Relaxation rate of a birth–death process with stimulated and spontaneous emission

A count n = 0, 1, 2, … rises by one at rate b(n) = 0.25n(n − 1) + 6(n + 1) (pairwise autocatalysis + stimulated and spontaneous emission) and falls by one at rate d(n) = 0.25n + n(n − 1) (decay + pairwise competition). Bound the generator's gap Δ, with no cut-off on n.

Bounds are rounded outwards (lower ones down, upper ones up), and the constant B in Hardy's inequality is rounded up. Percentages come from the printed bounds.

For any observable f, the differences f(n+1) − f(n) decay under a tridiagonal matrix whose row n is −d(n), a(n) = b(n) + d(n+1), −b(n+1). Constants drop out, so its lowest level is Δ. A positive trial vector with successive ratios v(n) gives Chen's Barta-type bound Δ ≥ inf κ(n), κ = a(n) − d(n)/v(n−1) − b(n+1)v(n).
With v = 1, κ = 1.5n − 5.75, and runs −5.75, −4.25, −2.75, −1.25, 0.25, 1.75, …. Its least value is at n = 0, and gives no bound.

From π(n+1)/π(n) = b(n)/d(n+1), the equilibrium π runs 0.000089, 0.0021, 0.010, 0.028, 0.055, 0.086, 0.111, 0.126, 0.127, 0.116, 0.098, 0.077, 0.057, 0.040, 0.026, 0.017, 0.010, 0.0059, 0.0034, …, with median 8. Hardy's inequality gives Δ ≥ 1/(4B), where B is the largest product of a tail's probability and the resistance Σ1/(πb) between it and the median. From the unrounded π, the largest on each side are 0.0000890 × 1920 for n ≤ 0 and 0.240 × 0.341 for n ≥ 11. So Δ ≥ 1/(4 × 0.171) ≥ 1.46.

To force κ ≥ x, take p(n) = b(n+1)v(n) from the pivots p(n) = a(n) − x − b(n)d(n)/p(n−1):
n | b | d | a | p at x = 5.2, rounded down | at 5.3, up
0 | 6 | 0 | 6.25 | 1.05 | 0.95
1 | 12 | 0.25 | 14.5 | 6.442 | 6.043
2 | 18.5 | 2.5 | 25.25 | 12.87 | 12.3
3 | 25.5 | 6.75 | 38.5 | 19.92 | 19.21
4 | 33 | 13 | 54.25 | 27.51 | 26.62
5 | 41 | 21.25 | 72.5 | 35.62 | 34.48
6 | 49.5 | 31.5 | 93.25 | 44.27 | 42.73
7 | 58.5 | 43.75 | 116.5 | 53.48 | 51.31
8 | 68 | 58 | 142.25 | 63.3 | 60.09
9 | 78 | 74.25 | 170.5 | 73.8 | 68.82
10 | 88.5 | 92.5 | 201.25 | 85.12 | 77
11 | 99.5 | 112.75 | 234.5 | 97.5 | 83.51
12 | 111 | 135 | 270.25 | 111.3 | 85.52
13 | 123 | 159.25 | 308.5 | 127.3 | 74.16
14 | 135.5 | 185.5 | 349.25 | 146.6 | 5.018
15 | 148.5 | 213.75 | 392.5 | 170.7 | −5938
16 | 162 | 244 | 438.25 | – | –
As p(15) ≥ b(16), continue with v = 1. Then κ(16 + j) − 5.2 ≥ 1.5j + 13.05 ≥ 0, so Δ ≥ 5.2. The pivot −5938 shows that a finite block has a level at or below 5.3, so Δ ≤ 5.3.

The same two tests, with x optimized:
pivots kept | tail v | Δ ≥ | Δ ≤ | width over the best upper bound | seconds
4 | 1 | none | 5.71 | – | 0.03
8 | 1 | 2.72 | 5.56 | 54% | 0.03
12 | 1 | 4.93 | 5.41 | 9.2% | 0.03
15 | 1 | 5.197 | 5.299 | 1.9% | 0.03
19 | 1 | 5.2342 | 5.2448 | 0.20% | 0.03
23 | 1 | 5.23652 | 5.23723 | 0.014% | 0.03
27 | 1 | 5.23663 | 5.23667 | <0.001% | 0.04

So 5.23663 ≤ Δ ≤ 5.23667, a width of under 0.001% of the upper bound. Hardy reaches 28% of that bound. The test function n has ⟨b⟩/Var n ≈ 74.6/10.1, about 1.41 times that bound (uncertified).